A particle in a polyiamond of 41 triangles

·· ·· ·· ·· ·· ·· ·· ·· ·· ▲A ··
·· ▼B ▲C ·· ·· ·· ·· ▼D ▲E ▼F ▲G
▼H ▲I ▼J ▲K ▼L ▲M ▼N ▲O ▼P ▲Q ··
▲R ▼S ▲T ▼U ▲V ▼W ▲X ▼Y ▲Z ·· ··
▼a ▲b ▼c ▲d ▼e ▲f ▼g ▲h ▼i ▲j ··
·· ·· ·· ▼k ▲l ▼m ▲n ▼o ·· ·· ··

These equilateral triangles of side 1 are joined along their common edges. Bound the lowest eigenvalue λ₁ of the continuum −∇² with hard walls. Is the uncorrected Crouzeix–Raviart level a lower bound?

Bounds are rounded outwards (lower ones down, upper ones up), and the tabulated levels μ are rounded down. Gaps and percentages come from the printed numbers.

The area is 41√3/4, so Faber–Krahn gives λ₁ ≥ 1.023. Along the three lattice directions, chord lengths ℓ are at most (6, 5, 5) in f; (6, 5, 4) in X and g; (5, 5, 4) in V and e. Each chord costs at least π²/ℓ², |∇ψ|² is 2/3 of the three squared derivatives' sum, and no triangle, listed or not, has a smaller Σ1/ℓ² than the first, so λ₁ ≥ (2π²/3)(1/36 + 1/25 + 1/25) ≥ 0.7091.

Crouzeix–Raviart functions are linear on each triangle and match only at edge midpoints. Their lowest level μ obeys μu = 16u − 4s, where s sums u over the other edges of an edge's two triangles. By Collatz–Wielandt, the largest s/u for any positive u on the 49 inner edges bounds μ from below:

edge | u | s | s/u ≤
AF | 3 | 8 + 3 = 11 | 3.667
BC | 8 | 26 | 3.250
CJ | 26 | 8 + 37 + 49 = 94 | 3.616
DE | 7 | 8 + 15 = 23 | 3.286
EF | 8 | 3 + 7 + 15 + 3 = 28 | 3.500
EP | 15 | 7 + 8 + 28 + 12 = 55 | 3.667
FG | 3 | 3 + 8 = 11 | 3.667
HI | 21 | 37 + 40 = 77 | 3.667
IJ | 37 | 26 + 21 + 40 + 49 = 136 | 3.676
IS | 40 | 21 + 37 + 30 + 58 = 146 | 3.650
JK | 49 | 26 + 37 + 45 + 72 = 180 | 3.674
KL | 45 | 49 + 72 + 43 = 164 | 3.645
KU | 72 | 49 + 45 + 78 + 93 = 265 | 3.681
LM | 43 | 45 + 40 + 72 = 157 | 3.652
MN | 40 | 43 + 72 + 31 = 146 | 3.650
MW | 72 | 43 + 40 + 95 + 86 = 264 | 3.667
NO | 31 | 40 + 28 + 45 = 113 | 3.646
OP | 28 | 15 + 31 + 45 + 12 = 103 | 3.679
OY | 45 | 31 + 28 + 68 + 38 = 165 | 3.667
PQ | 12 | 15 + 28 = 43 | 3.584
RS | 30 | 40 + 12 + 58 = 110 | 3.667
Ra | 12 | 30 + 14 = 44 | 3.667
ST | 58 | 40 + 30 + 78 + 64 = 212 | 3.656
TU | 78 | 72 + 58 + 64 + 93 = 287 | 3.680
Tc | 64 | 58 + 78 + 38 + 61 = 235 | 3.672
UV | 93 | 72 + 78 + 95 + 96 = 341 | 3.667
VW | 95 | 72 + 93 + 96 + 86 = 347 | 3.653
Ve | 96 | 93 + 95 + 78 + 86 = 352 | 3.667
WX | 86 | 72 + 95 + 68 + 81 = 316 | 3.675
XY | 68 | 45 + 86 + 81 + 38 = 250 | 3.677
Xg | 81 | 86 + 68 + 80 + 64 = 298 | 3.680
YZ | 38 | 45 + 68 + 26 = 139 | 3.658
Zi | 26 | 38 + 39 + 18 = 95 | 3.654
ab | 14 | 12 + 38 = 50 | 3.572
bc | 38 | 64 + 14 + 61 = 139 | 3.658
cd | 61 | 64 + 38 + 78 + 44 = 224 | 3.673
de | 78 | 96 + 61 + 44 + 86 = 287 | 3.680
dk | 44 | 61 + 78 + 21 = 160 | 3.637
ef | 86 | 96 + 78 + 80 + 62 = 316 | 3.675
fg | 80 | 81 + 86 + 62 + 64 = 293 | 3.663
fm | 62 | 86 + 80 + 31 + 31 = 228 | 3.678
gh | 64 | 81 + 80 + 39 + 33 = 233 | 3.641
hi | 39 | 26 + 64 + 33 + 18 = 141 | 3.616
ho | 33 | 64 + 39 + 18 = 121 | 3.667
ij | 18 | 26 + 39 = 65 | 3.612
kl | 21 | 44 + 31 = 75 | 3.572
lm | 31 | 62 + 21 + 31 = 114 | 3.678
mn | 31 | 62 + 31 + 18 = 111 | 3.581
no | 18 | 33 + 31 = 64 | 3.556

So μ ≥ 16 − 4×265/72 = 23/18, from KU. Liu's bound 1/λ₁ ≤ 1/μ + (0.1893h)² allows for what such functions miss on triangles of side h. With h = 1 it gives λ₁ ≥ 1.221. From above, take a continuous piecewise linear ψ with these values on the lattice with h = 1/2, where dots lie on the wall:

                                         ·
                                       ·   ·
     ·   ·   ·               ·   ·   ·   0   ·
       ·   0   ·               ·   0   0   0   ·
 ·   ·   ·   2   ·   ·   ·   ·   ·   1   ·   ·   ·
   ·   2   5   7   8   8   7   5   3   1   ·
     ·   6  11  14  15  15  12   7   ·   ·   ·
   ·   5  10  15  19  20  18  13   7   ·
 ·   3   7  12  17  20  20  17  11   5   ·
   ·   3   6  11  16  18  17  13   7   2   ·
     ·   ·   ·   8  12  13  11   6   ·   ·   ·
               ·   5   7   6   4   ·
                 ·   ·   ·   ·   ·

With Σψ² = 6587 and Σψψ′ = 17927 over neighbouring pairs, λ₁ ≤ 32(19761 − 17927)/(19761 + 17927) ≤ 1.558. On finer meshes, the same two methods give:

h | edges | μ | lower | upper | gap/upper | time
1/2 | 221 | 1.4281 | 1.410 | 1.549 | 9.0% | 10 ms
1/4 | 934 | 1.45896 | 1.4542 | 1.4997 | 3.0% | 20 ms
1/8 | 3836 | 1.47002 | 1.4688 | 1.4844 | 1.1% | 60 ms
1/16 | 15544 | 1.47405 | 1.47374 | 1.47929 | 0.38% | 1.0 s (also bounding λ₂ to λ₅)

Given λ₂ ≥ 3.02 from the last mesh, Lehmann–Goerisch with 3909 quartic functions narrows this to 1.476484 ≤ λ₁ ≤ 1.476506.

At h = 1, μ ≈ 1.342. With λ₁ ≈ 1.47650, and from h = 1 to 1/16, μ/λ₁ − 1 is −9.1%, −3.3%, −1.2%, −0.44% and −0.17%. So μ isn't seen to exceed λ₁ on these meshes, though only Liu's term guarantees a bound. That term accounts for 27% of the slack at h = 1/2 and 11% at 1/16.